A particle in a convex pentagon

The vertices are A(0, 0), B(7, 0), C(9, 3), D(7, 4) and E(0, 5). Bound the lowest eigenvalue λ of the continuum −∇² with hard walls.

Bounds are rounded outwards (lower ones down, upper ones up), and mean energies are rounded up. Gaps and errors come from the printed bounds.

Each side has a linear function d that vanishes on it, and a point's distance from it is d/|∇d|.

side | function | length | value at (3, 2) | length/distance
AB | d₁ = y | 7 | 2 | 7/2
BC | d₂ = 2y + 21 − 3x | √13 | 16 | 13/16
CD | d₃ = 15 − x − 2y | √5 | 8 | 5/8
DE | d₄ = 35 − x − 7y | 5√2 | 18 | 25/9
EA | d₅ = x | 5 | 3 | 5/3

The area is S = 35.5, the perimeter P = 24.913, and the last column adds up to Q = 9.3819. As 7d₁ + d₄ + d₅ = 35, the inradius is R ≤ 35/(7 + 5√2 + 1) ≤ 2.323. With j = 2.4048255… the first zero of J₀, the classical inequalities for convex regions give:

name | inequality | bound
Hersch | λ ≥ (π/2R)² | 0.4572
Makai | λ ≥ (πP/4S)² | 0.3037
Faber–Krahn | λ ≥ πj²/S | 0.5117
Pólya–Szegő | λ ≤ j²Q/2S | 0.7642
Pólya | λ ≤ (πP/2S)² | 1.216

Next, |∇ψ|² = (1/18)(∂xψ − 3∂yψ)² + (8/9)(∂xψ)² + (1/18)(∂xψ + 3∂yψ)². The longest chords in these directions are (5/3)×(1, −3) (between E and (5/3, 0)), 9×(1, 0) (between C and (0, 3)) and (35/22)×(1, 3) (between A and (35/22, 105/22)). On a chord t×v, the squared derivative along v costs at least π²/t², so λ ≥ π²(1/50 + 8/729 + 242/11025) ≥ 0.5223.

Barta's bound is the infimum of −∇²φ/φ for a positive φ. With φ = d₁^0.8 d₂^0.4 d₄ d₅^0.9 that ratio is

0.16/d₁² + 3.12/d₂² + 0.09/d₅² − 1.28/(d₁d₂) + 11.2/(d₁d₄) + 8.8/(d₂d₄) + 2.16/(d₂d₅) + 1.8/(d₄d₅).

Exact Bernstein coefficients on 18 triangles show it to be at least 0.437. At (2.9, 2.2), where d = (2.2, 16.7, 7.7, 16.7, 2.9), it is 0.4383. This bound is below Faber–Krahn's.

Crouzeix–Raviart elements prove λ₂ ≥ 1.12, so Temple's bound is mean − variance/(1.12 − mean). The trial states are d₁d₂d₃d₄d₅ times a polynomial. The mean energy and variance below belong to the polynomial that is best for Temple, and Rayleigh's upper bound has its own.

degree | terms | mean | variance | Temple | Rayleigh | gap/Rayleigh | time
0 | 1 | 0.7125 | 0.1358 | 0.3792 | 0.7125 | 47% | 8 ms
1 | 3 | 0.675716 | 0.08571 | 0.4827 | 0.6702 | 28% | 10 ms
2 | 6 | 0.7193 | 0.0641 | 0.5593 | 0.6666 | 16% | 10 ms
4 | 15 | 0.7507 | 0.04095 | 0.6398 | 0.6615 | 3.3% | 20 ms
6 | 28 | 0.74983 | 0.03592 | 0.6527 | 0.6603 | 1.2% | 40 ms
8 | 45 | 0.7452 | 0.03355 | 0.6556 | 0.65984 | 0.64% | 60 ms

Lehmann–Goerisch with 556 quintic finite-element functions gives 0.6594852 ≤ λ ≤ 0.6594855. Measured from the latter, Temple's error at degree 8 is about 11 times Rayleigh's. At D, with 161.6°, ψ grows as r^1.11, but these polynomials as r².